Two-electron density-matrix bounds for triplet VF, (4e, 6o)

The bond length is set to 1.72 Å. H is the Coulomb Hamiltonian of 4 electrons in the 6 natural orbitals of a ³B₂ CASSCF/cc-pVTZ solution, with 14 inner orbitals (8 a₁, 3 b₁, 3 b₂) kept full. This finite model is defined by its integrals in double precision, and its lower bounds say nothing about the continuum.

Orbitals (C2v labels; main atomic weights):
1 (a₁): on V; V 4s 48%, V 3d 45%
2 (b₁): V 3dπ
3 (a₂): V 3dδ
4 (a₁): on V; V 3d 54%, V 4s 35%, non-valence 10%
5 (b₂): V 3dπ
6 (a₁): V 3d

The determinant Φ with occupations |211000⟩ and unpaired spins up lies at −1042.3087 hartree. E is H's lowest triplet eigenvalue, in millihartree (mEh) from there, and −E will be called the correlation energy. How closely does each positivity condition bound E, and what does it forbid?

Energy bounds are rounded outwards (lower ones down, upper ones up). The gaps and percentages that follow come from the printed numbers, and are rounded down where marked ≥.

⟨H⟩ is linear in the one- and two-electron density matrices (the moments), so its minimum under conditions that every state obeys is a lower bound, here certified in interval arithmetic. The minimizing moments are called the optimum. With annihilators a, occupations n = a†a and their total N, ⟨B†B⟩ ≥ 0 for any linear combination B of monomials aa (D), a†a† (Q) or a†a (G). For aaa (T1) or a†aa (T2), the three-electron terms cancel in ⟨B†B + BB†⟩ ≥ 0. With S_z = S = 1, the sum rules are ⟨X(N↑ − 3)⟩ = ⟨X(N↓ − 1)⟩ = ⟨XS₊⟩ = 0 for X = 1 or a†a. They fix 3 ↑↑, 3 ↑↓ and 0 ↓↓ electron pairs, and 3, 15 and 10 hole pairs. The 276 distinct moments fill blocks of these sizes.
operators | A₁ | A₂ | B₁ | B₂
D, Q, ΔS_z = 0 | 12 | 8 | 8 | 8
D, Q, ΔS_z = ±1 | 3 | 4 | 4 | 4
G, ΔS_z = 0 | 24 | 16 | 16 | 16
G, ΔS_z = ±1 | 12 | 8 | 8 | 8
T1, ΔS_z = ±1/2 | 21 | 23 | 23 | 23
T1, ΔS_z = ±3/2 | 2 | 6 | 6 | 6
T2, ΔS_z = ±1/2 | 81 | 75 | 75 | 75
T2, ΔS_z = ±3/2 | 21 | 23 | 23 | 23

H couples Φ by V = 26 mEh to a function with occupations |111100⟩ that lies Δ = 19 above it, so those two alone reach about Δ/2 − √(V² + Δ²/4) = −18. Full CI (28 ³B₂ functions) gives a state Ψ with the leading weights |211000⟩ 0.372, |111100⟩ 0.288, |011200⟩ 0.250, |200011⟩ 0.035, |100111⟩ 0.026, |000211⟩ 0.022 and occupations 1.138, 0.911, 0.911, 0.867, 0.090, 0.084. With such a weight, Φ may lie well above the Hartree–Fock determinant, which would make relative gaps look smaller. Another triplet lies only about 5.5 mEh higher, so an optimum may resemble a mixture of states more than Ψ. Ψ proves E ≤ −102.9494 and is numerically exact, so a lower bound's gap to that is its own slack. Among cheaper upper bounds, CISD (17 functions) gives −99.6 and CISDT (26 functions) gives −100.5, with excitations counted by orbital occupations.

In the ladder, Pauli caps each spin orbital at one electron. An eigenvalue is the least value of a condition's mean square over B with coefficients of norm 1, and the last column has those below −10⁻⁵ of the next two conditions, at each optimum.
conditions | E ≥ | gap | gap over −E | seconds | eigenvalues
D | −259.7 | 156.7506 | 152% | 0.03 | Q −1.0, G −2.3
D+Pauli | −214.4 | 111.4506 | 108% | 0.03 | Q −0.60, G −1.3
DQ | −121.33 | 18.3806 | 18% | 0.04 | G −0.23, T1 −0.23
DG | −113.83 | 10.8806 | 11% | 0.06 | Q −0.14, T1 −0.17
DQG | −111.79 | 8.8406 | 8.6% | 0.08 | T1 −0.075, T2 −0.15
DQG+T1 | −105.13 | 2.1806 | 2.1% | 0.1 | T2 −0.034
DQG+T2 | −102.9549 | 0.0055 | 0.0053% | 0.8 | T1 −0.00029
DQG+T1+T2 | −102.9535 | 0.0041 | 0.0040% | 1 | –

The D+Pauli optimum violates Q, for example on orbitals 1 [on V], 3 [V 3dδ] and 4 [on V]. Take B₁ = a†₁↑a†₃↑ and B₂ = a†₃↑a†₄↑.
rounded mean of | Ψ | D+Pauli
B₁†B₁ = (1−n₁↑)(1−n₃↑) = 1 − n₁↑ − n₃↑ + n₁↑n₃↑ | 0.028 | 0.180
B₂†B₂ = (1−n₃↑)(1−n₄↑) = 1 − n₃↑ − n₄↑ + n₃↑n₄↑ | 0.042 | 0.028
B₁†B₂ = (1 − n₃↑)a†₄↑a₁↑ | 0.027 | 0.546
In the last column the cross term's size exceeds the Cauchy–Schwarz limit √(0.180×0.028) = 0.071. For B = B₁ − B₂, ⟨B†B⟩ = 0.180 + 0.028 − 2×0.546 = −0.884, against 0.016 in Ψ. In all, Q closes 84% of the D+Pauli gap. Imposing this 2×2 block alone gives E ≥ −208.6, or 6.2% of the gain from Q. All of Q on these 3 orbitals gives E ≥ −142.7, or 77% of that gain.

The DQ optimum violates G, for example on orbitals 1, 4 [on V] and 6 [V 3d]. Take B₁ = a†₁↑a₆↑ and B₂ = a†₄↑a₆↑.
rounded mean of | Ψ | DQ
B₁†B₁ = (1−n₁↑)n₆↑ = n₆↑ − n₁↑n₆↑ | 0.028 | 0.089
B₂†B₂ = (1−n₄↑)n₆↑ = n₆↑ − n₄↑n₆↑ | 0.042 | 0.059
B₁†B₂ = −n₆↑a†₄↑a₁↑ | −0.027 | −0.195
In the last column the cross term's size exceeds the Cauchy–Schwarz limit √(0.089×0.059) = 0.072. For B = B₁ + B₂, ⟨B†B⟩ = 0.089 + 0.059 − 2×0.195 = −0.242, against 0.016 in Ψ. In all, G closes 52% of the DQ gap. Imposing this 2×2 block alone gives E ≥ −121.28, or 0.5% of the gain from G. All of G on these 3 orbitals gives E ≥ −121.03, or 3.1% of that gain.

The DG optimum violates Q, for example on orbitals 1 [on V], 2 [V 3dπ], 3 [V 3dδ], 4 [on V] and 5 [V 3dπ]. Take B₁ = a†₂↑a†₅↑, B₂ = a†₁↑a†₃↑ and B₃ = a†₃↑a†₄↑.
rounded mean of | Ψ | DG
B₁†B₁ = (1−n₂↑)(1−n₅↑) = 1 − n₂↑ − n₅↑ + n₂↑n₅↑ | 0.073 | 0.134
B₂†B₂ = (1−n₁↑)(1−n₃↑) = 1 − n₁↑ − n₃↑ + n₁↑n₃↑ | 0.028 | 0.099
B₃†B₃ = (1−n₃↑)(1−n₄↑) = 1 − n₃↑ − n₄↑ + n₃↑n₄↑ | 0.042 | 0.089
B₁†B₂ = a₅↑a₂↑a†₁↑a†₃↑ = a†₁↑a†₃↑a₅↑a₂↑ | 0.002 | −0.113
B₁†B₃ = a₅↑a₂↑a†₃↑a†₄↑ = a†₃↑a†₄↑a₅↑a₂↑ | 0.002 | 0.095
B₂†B₃ = (1 − n₃↑)a†₄↑a₁↑ | 0.027 | 0.106
For B = B₁ + B₂ − B₃, the last column gives ⟨B†B⟩ = 0.134 + 0.099 + 0.089 − 2×0.113 − 2×0.095 − 2×0.106 = −0.306, against 0.089 in Ψ. In all, Q closes 19% of the DG gap. Imposing this 3×3 block alone gives E ≥ −113.54, or 14% of the gain from Q. All of Q on these 5 orbitals gives E ≥ −113.47, or 18% of that gain.

The DQG optimum violates T1, for example on orbitals 1 [on V], 2 [V 3dπ], 3 [V 3dδ], 5 [V 3dπ] and 6 [V 3d]. Take B₁ = a₆↑a₂↑a₁↑ and B₂ = a₅↑a₃↑a₁↑ (braces are anticommutators).
rounded mean of | Ψ | DQG
{B₁†, B₁} = n₁↑n₂↑n₆↑ + (1−n₁↑)(1−n₂↑)(1−n₆↑) = 1 − n₁↑ − n₂↑ − n₆↑ + n₁↑n₂↑ + n₁↑n₆↑ + n₂↑n₆↑ | 0.000 | 0.069
{B₂†, B₂} = n₁↑n₃↑n₅↑ + (1−n₁↑)(1−n₃↑)(1−n₅↑) | 0.000 | 0.055
{B₁†, B₂} = [n₁↑ + (1−n₁↑)]a†₂↑a†₆↑a₅↑a₃↑ = a†₂↑a†₆↑a₅↑a₃↑ | 0.000 | −0.086
In the last column the cross term's size exceeds the Cauchy–Schwarz limit √(0.069×0.055) = 0.062. For B = B₁ + B₂, ⟨B†B + BB†⟩ = 0.069 + 0.055 − 2×0.086 = −0.048, against 0.000 in Ψ. In all, T1 closes 75% of the DQG gap. Imposing this 2×2 block alone gives E ≥ −111.58, or 3.2% of the gain from T1. All of T1 on these 5 orbitals gives E ≥ −110.23, or 23% of that gain.

The DQG optimum violates T2, for example on orbitals 1 [on V], 2 [V 3dπ], 3 [V 3dδ], 5 [V 3dπ] and 6 [V 3d]. Take B₁ = a†₁↓a₅↑a₃↑ and B₂ = a†₁↓a₆↑a₂↑.
rounded mean of | Ψ | DQG
{B₁†, B₁} = (1−n₁↓)n₃↑n₅↑ + n₁↓(1−n₃↑)(1−n₅↑) = n₁↓ − n₁↓n₃↑ − n₁↓n₅↑ + n₃↑n₅↑ | 0.000 | 0.171
{B₂†, B₂} = (1−n₁↓)n₂↑n₆↑ + n₁↓(1−n₂↑)(1−n₆↑) | 0.004 | 0.028
{B₁†, B₂} = [(1−n₁↓) + n₁↓]a†₃↑a†₅↑a₆↑a₂↑ = a†₃↑a†₅↑a₆↑a₂↑ | 0.000 | −0.086
In the last column the cross term's size exceeds the Cauchy–Schwarz limit √(0.171×0.028) = 0.069. For B = B₁ + 2B₂, ⟨B†B + BB†⟩ = 0.171 + 4×0.028 − 4×0.086 = −0.061, against 0.016 in Ψ. In all, T2 closes 99.9% of the DQG gap. Imposing this 2×2 block alone gives E ≥ −111.74, or 0.6% of the gain from T2. All of T2 on these 5 orbitals gives E ≥ −108.85, or 33% of that gain.

T2 closes 99.8% of the DQG+T1 gap. Its eigenvalue −0.034 at that optimum belongs to B = 0.37 n₅↑a₂↑ + 0.34 a†₄↑a₆↑a₂↑ − 0.29 a†₃↑a₅↑a₁↑ + 0.26 a†₃↑a₆↑a₅↑ − 0.23 n₃↑a₂↑ + …

The optima's moments, here and above, are uncertified. In this selection, n with no arrow counts both spins, and S is an orbital's spin.
rounded mean of | Ψ | DQG+T1+T2 | DQG+T1 | DQG | DQ
n₁ | 1.138 | 1.137 | 1.057 | 0.961 | 0.966
n₂ | 0.911 | 0.909 | 0.783 | 0.678 | 0.790
n₃ | 0.911 | 0.910 | 0.859 | 0.749 | 0.865
n₄ | 0.867 | 0.867 | 0.841 | 0.792 | 0.786
n₅ | 0.090 | 0.092 | 0.261 | 0.487 | 0.305
n₆ | 0.084 | 0.085 | 0.200 | 0.332 | 0.288
a†₄↑a†₄↓a₁↓a₁↑ | −0.332 | −0.332 | −0.290 | −0.240 | −0.235
a†₅↑a†₅↓a₁↓a₁↑ | −0.005 | −0.005 | −0.008 | −0.004 | −0.008
S₂·S₃ | 0.227 | 0.227 | 0.183 | 0.130 | 0.181
S₁·S₃ | −0.084 | −0.084 | −0.096 | −0.113 | −0.101

So −102.9535 ≤ E ≤ −102.9494. CISD provably holds at least 99.6/111.79 ≥ 89.0% of the correlation energy by DQG, and 99.6/102.9535 ≥ 96.7% by DQG+T1+T2.